Stability against breakup of charges (−3, +2, +3, −2) of masses (5, 2, 1, 1) in a plane

Four point charges move in a continuous plane, with H = Σ pᵢ²/2mᵢ + Σᵢ<ⱼ qᵢqⱼ/rᵢⱼ and ħ = 1. Particles 1 to 4 have charges −3, +2, +3, −2 and masses 5, 2, 1, 1. E is the bottom of the spectrum, at zero total momentum. Labels such as 12 name groups of particles. Is there a bound state, and by how much?

All bounds are rounded outwards (lower ones down, upper ones up), with T and the required −V rounded up. Percentages come from the printed numbers and, except the first trial function's, are rounded down.

By the HVZ theorem the continuum starts at the lowest breakup into two fragments. A trial energy proves binding only against lower bounds on those. A fragment with no attraction counts as 0, and a pair with attraction −g/r and ν = 1/mᵢ + 1/mⱼ has −2g²/ν. Triples are bounded below by a verified local energy (Barta) or by their pairs. Upper bounds come from Gaussians or from their own breakups. Rounded outwards:
12: g = 6, ν = 0.7, energy [−102.858, −102.857]
13: g = 9, ν = 1.2, energy −135
24: g = 4, ν = 1.5, energy [−21.334, −21.333]
34: g = 6, ν = 2, energy −36
123: [−148.390, −147.450], at least 9.2% below its pair 13
124: [−103.048, −102.857], not shown to be below its pair 12
134: [−135.478, −135.000], not shown to be below its pair 13
234: [−36.054, −36.000], not shown to be below its pair 34

The breakups are:
fragments | their charges | energy
13 + 24 | 0, 0 | [−156.334, −156.333]
123 + 4 | +2, −2 | [−148.390, −147.450]
12 + 34 | −1, +1 | [−138.858, −138.857]
134 + 2 | −2, +2 | [−135.478, −135.000]
124 + 3 | −3, +3 | [−103.048, −102.857]
234 + 1 | +3, −3 | [−36.054, −36.000]
14 + 23 | −5, +5 | 0
The lowest is 13 + 24.

A first trial function is exp(−Σ aᵢⱼrᵢⱼ²), with a₁₂ = 0.78, a₁₃ = 88, a₂₄ = 11, a₃₄ = 0.12 and the rest zero. Its kinetic energy is Σaν ≈ (0.78 × 0.7 + 88 × 1.2 + 11 × 1.5 + 0.12 × 2) ≈ 122.9. Each ⟨1/r⟩ is √(2π/Ω), where Ω is the pair's resistance in a network of conductances aᵢⱼ: Ω₁₂ = 1.113, Ω₁₃ = 0.01135, Ω₁₄ = 1.179, Ω₂₃ = 1.121, Ω₂₄ = 0.09006, Ω₃₄ = 1.187. The potential energy is −6 × 2.376 − 9 × 23.53 + 6 × 2.309 + 6 × 2.367 − 4 × 8.353 − 6 × 2.301 ≈ −245.2. The total, about −122.3, is 22% short of −156.334.

Sums of such Gaussians, with every aᵢⱼ locally optimized as a random search adds terms, under a growing cap on their widths, give in ball arithmetic the upper bounds U. Margins are relative, and rounded down.
Gaussians | U | margin below −156.334 | seconds
1 | −122.7 | −21.6% | 0.09
3 | −149.9 | −4.12% | 0.2
8 | −155.5 | −0.534% | 0.6
20 | −169.716 | 8.55% | 1.3
60 | −171.461 | 9.67% | 2.8
200 | −171.658 | 9.80% | 14

U first passes −156.334 with 20 Gaussians. The system is bound, by at least 15.3. A separate splitting of H into triples gives E ≥ −188.53, so the binding energy is at most 32.2.

In the last trial state (⟨1/r⟩ is rounded so as to raise the energy, and ⟨r⟩ is uncertified):
pairs | qᵢqⱼ | ⟨1/r⟩ | ⟨r⟩ | ⟨r⟩ of the pair alone
12 | −6 | 24.484 | 0.0951 | 0.0583
13 | −9 | 23.958 | 0.0913 | 0.0667
14 | +6 | 7.9595 | 0.198 | –
23 | +6 | 11.382 | 0.143 | –
24 | −4 | 9.5491 | 0.192 | 0.188
34 | −6 | 9.7727 | 0.193 | 0.167
Its potential energy is thus V ≤ −343.30, and its kinetic energy is found to be T ≤ 156.86/m₁ + 85.751/m₂ + 80.649/m₃ + 16.765/m₄. For other masses the same state, best dilated, gives E ≤ −V²/(4T). That proves binding if it's below each breakup whose fragments don't have opposite charges, since a 1/r tail binds any that do. For example:
change | T | E ≤ | those breakups ≥ | verdict
m₁ × 0.8 | 179.51 | −164.13 | −150.94 (13 + 24) | bound
m₁ × 1.25 | 165.39 | −178.14 | −160.99 (13 + 24) | bound
m₂ × 0.8 | 182.39 | −161.54 | −154.70 (13 + 24) | bound
m₂ × 1.25 | 163.09 | −180.65 | −157.86 (13 + 24) | bound
m₃ × 0.8 | 191.83 | −153.59 | −133.06 (13 + 24) | bound
m₃ × 1.25 | 155.54 | −189.42 | −183.34 (13 + 24) | bound
m₄ × 0.8 | 175.86 | −167.54 | −153.29 (13 + 24) | bound
m₄ × 1.25 | 168.31 | −175.05 | −159.62 (13 + 24) | bound
At the original masses it's enough that −V ≥ 327.65 > √(4 × 171.67 × 156.334). The repulsions add up to at most 116.1 and can only raise thresholds, so they could all be 13% stronger.